Electrons at fillings 1/4, 4/11 and 3/5 of graphene's N = 2 Landau level, near a stronger dielectric

Spin-polarized electrons on the infinite plane are confined to graphene's N = 2 Landau level, with ν particles per flux quantum. Lengths are in magnetic lengths ℓ, and energies in e²/ℓ. A half-space with 9 times the host's permittivity begins at distance 0.4, which gives each unit charge an image −0.8. The pair potential is v(r) = 1/r − 0.8/√(r² + 0.64), with transform v̂(k) = 2π(1 − 0.8 exp(−0.8k))/k. The level's form factor is F = 1 − (3/4)x + (1/16)x², with x = k². We bound ε, the least interaction energy per particle less the uniform mean field, in this projected model.

Bounds are rounded outwards: lower ones and their terms down, and upper ones (the trial states' energies) up. Gaps and percentages come from the printed numbers.

The guiding centres Rⱼ have a structure factor s = ⟨|Σⱼ exp(ik·Rⱼ)|²⟩/N ≥ 0, averaged over angles and without the mean density's peak. Write x = k² and [f] = ∫s f exp(−x/2) dx. A particle has on average aₘ = 2ν − 2(−1)ᵐ + [Lₘ] ≥ 0 partners of relative angular momentum m, with Laguerre's Lₘ(x). The statistics make aₘ = 0 for even m. Pairs of holes can't be negative in number either, so aₘ ≥ 8 − 4/ν for odd m. With U = (1 − (3/4)x + (1/16)x²)² v̂/(4π), ε = ε₀ + [U]/2, where ε₀ = −½∫U exp(−x/2) dx = −0.16754, rounded down. Since s ≥ 0, any W ≤ U has [W] ≤ [U]. A certificate is a W whose moment the constraints bound from below. Interval arithmetic proves each inequality for all x > 0.

Those are the pair constraints. For three-fermion operators O, ⟨O†O + OO†⟩ ≥ 0 gives matrix conditions on the same unknowns. T2 is for a pair with odd m and a hole with angular momentum j about it, up to some m + j. Its diagonal is aₘ/4 + [ψ] ≥ 1, where ψ = 2(i!/(i + l)!) xˡ Lᵢ⁽ˡ⁾(x)² exp(−x/2), i = min(m, j) and l = |m − j|. T1 is for three particles, up to some total angular momentum, and starts with 3a₁ + a₃ ≥ 16 − 16/(3ν).

ν = 1/4.
W = 0.068L₀ + 0.0045L₁ + 0.0433L₂ + 0.0369L₃ + 0.0189L₄ + 0.0025L₅ = 0.1741 − 0.2899x + 0.2924x²/2 − 0.1375x³/6 + 0.0314x⁴/24 − 0.0025x⁵/120 ≤ U

x | 0.5 | 1 | 1.9 | 4 | 6.6 | 10 | 15.5
U | 0.1583 | 0.0313 | 0.0106 | 0.2096 | 0.2632 | 0.0093 | 2.364
W | 0.0629 | 0.0088 | 0.0104 | 0.2006 | 0.2624 | −0.0216 | 2.345

So [W] = 0.1726 − 0.3482ν + 0.0045a₁ + 0.0369a₃ + 0.0025a₅, and ε ≥ −0.16754 + 0.04277 = −0.12477.

ν = 4/11.
W = 0.0593L₀ + 0.0392L₂ + 0.0337L₃ + 0.017L₄ + 0.0018L₅ = 0.151 − 0.2565x + 0.2603x²/2 − 0.1197x³/6 + 0.026x⁴/24 − 0.0018x⁵/120 ≤ U

x | 0.5 | 1 | 1.8 | 4 | 7.6 | 10 | 18.1
U | 0.1583 | 0.0313 | 0.0059 | 0.2096 | 0.1965 | 0.0093 | 7.141
W | 0.0529 | 0.0058 | 0.0057 | 0.1926 | 0.1954 | −0.0157 | 6.981

So [W] = 0.16 − 0.302ν + 0.0337a₃ + 0.0018a₅, and ε ≥ −0.16754 + 0.02509 = −0.14245.

ν = 3/5.
W = 0.0581L₀ + 0.0383L₂ + 0.0327L₃ + 0.0164L₄ + 0.0016L₅ = 0.1471 − 0.2483x + 0.2508x²/2 − 0.1143x³/6 + 0.0244x⁴/24 − 0.0016x⁵/120 ≤ U

x | 0.5 | 1 | 1.8 | 4 | 7.9 | 10 | 19.4
U | 0.1583 | 0.0313 | 0.0059 | 0.2096 | 0.1709 | 0.0093 | 11.02
W | 0.0520 | 0.0062 | 0.0058 | 0.1877 | 0.1690 | −0.0126 | 10.80

So [W] ≥ 0.02621 + 0.0327(a₃ − 4/3) + 0.0016(a₅ − 4/3), and ε ≥ −0.16754 + 0.01310 = −0.15444.

Upper bounds come from Hartree–Fock states. Uniform occupation gives νε₀, and each density wave adds its direct energy less its exchange. One crystal that converged poorly is left out.

State | ν = 1/4 | ν = 4/11 | ν = 3/5
uniform occupation | −0.0418 | −0.0609 | −0.1005
stripes | −0.0962 (period 5.3) | −0.1126 (period 5.5) | −0.1340 (period 5.6)
triangular Wigner crystal | −0.1031 | −0.0995 | −0.1224 (of holes)
triangular crystal of 2-particle bubbles | −0.1017 | −0.1194 | −0.1365 (of holes)
triangular crystal of 3-particle bubbles | −0.0744 | −0.1092 | −0.1327 (of holes)
triangular crystal of 4-particle bubbles | – | −0.0934 | −0.1247 (of holes)

Optimized lower bounds follow, first from the pair constraints up to a given m, and last with one group of them left out.

Constraints | ν = 1/4 | ν = 4/11 | ν = 3/5 | Time
s ≥ 0 alone | −0.1676 | −0.1676 | −0.1676 | –
m ≤ 1 | −0.1676 | −0.1676 | −0.1676 | 0.05 s
m ≤ 3 | −0.1508 | −0.1595 | −0.1637 | 0.06 s
m ≤ 5 | −0.1246 | −0.1422 | −0.1543 | 0.08 s
m ≤ 7 | −0.1246 | −0.1411 | −0.1533 | 0.08 s
m ≤ 11 | −0.1242 | −0.1408 | −0.1532 | 0.2 s
m ≤ 15 | −0.1237 | −0.1406 | −0.1530 | 0.3 s
m ≤ 19 | −0.1237 | −0.1405 | −0.1529 | 0.2 s
pairs and T1 to 15 | −0.1237 | −0.1404 | −0.1524 | 0.2 s
pairs and T2 to 4 | −0.1237 | −0.1405 | −0.1529 | 0.2 s
pairs and T2 to 10 | −0.1221 | −0.1371 | −0.1500 | 0.5 s
pairs and T1 to 15 and T2 to 16 | −0.1187 | −0.1355 | −0.1483 | 1.6 s
m ≤ 19 without the statistics' zeros | −0.1240 | −0.1420 | −0.1542 | –
m ≤ 19 without aₘ ≥ 0 | −0.1655 | −0.1658 | −0.1529 | –
m ≤ 19 without hole pairs | – | – | −0.1664 | –

With gaps relative to the best trial state's gain over uniform occupation:
At ν = 1/4, −0.1187 ≤ ε ≤ −0.1031 (25%); T1 and T2 close 24% of the gap that pairs leave.
At ν = 4/11, −0.1355 ≤ ε ≤ −0.1194 (28%); T1 and T2 close 24% of the gap that pairs leave.
At ν = 3/5, −0.1483 ≤ ε ≤ −0.1365 (33%); T1 and T2 close 28% of the gap that pairs leave.

The first amplitudes at the relaxations' optima are uncertified, and 0 means under 0.0005.

m | 1 | 3 | 5 | 7
pseudopotential Vₘ | 0.118 | 0.115 | 0.0591 | 0.0435
ν = 1/4: aₘ with pair constraints | 0.10 | 0 | 0 | 5.50
with T1 and T2 | 0.19 | 0 | 1.25 | 1.51
in the best trial state | 0.07 | 0.53 | 1.43 | 1.78
ν = 4/11: aₘ with pair constraints | 0.94 | 0 | 0.90 | 5.26
with T1 and T2 | 0.99 | 0 | 2.20 | 1.83
in the best trial state | 1.08 | 0.57 | 1.38 | 1.84
ν = 3/5: aₘ with pair constraints | 2.11 | 1.33 | 2.32 | 4.65
with T1 and T2 | 2.15 | 1.39 | 3.11 | 2.20
in the best trial state | 2.09 | 1.90 | 2.46 | 2.71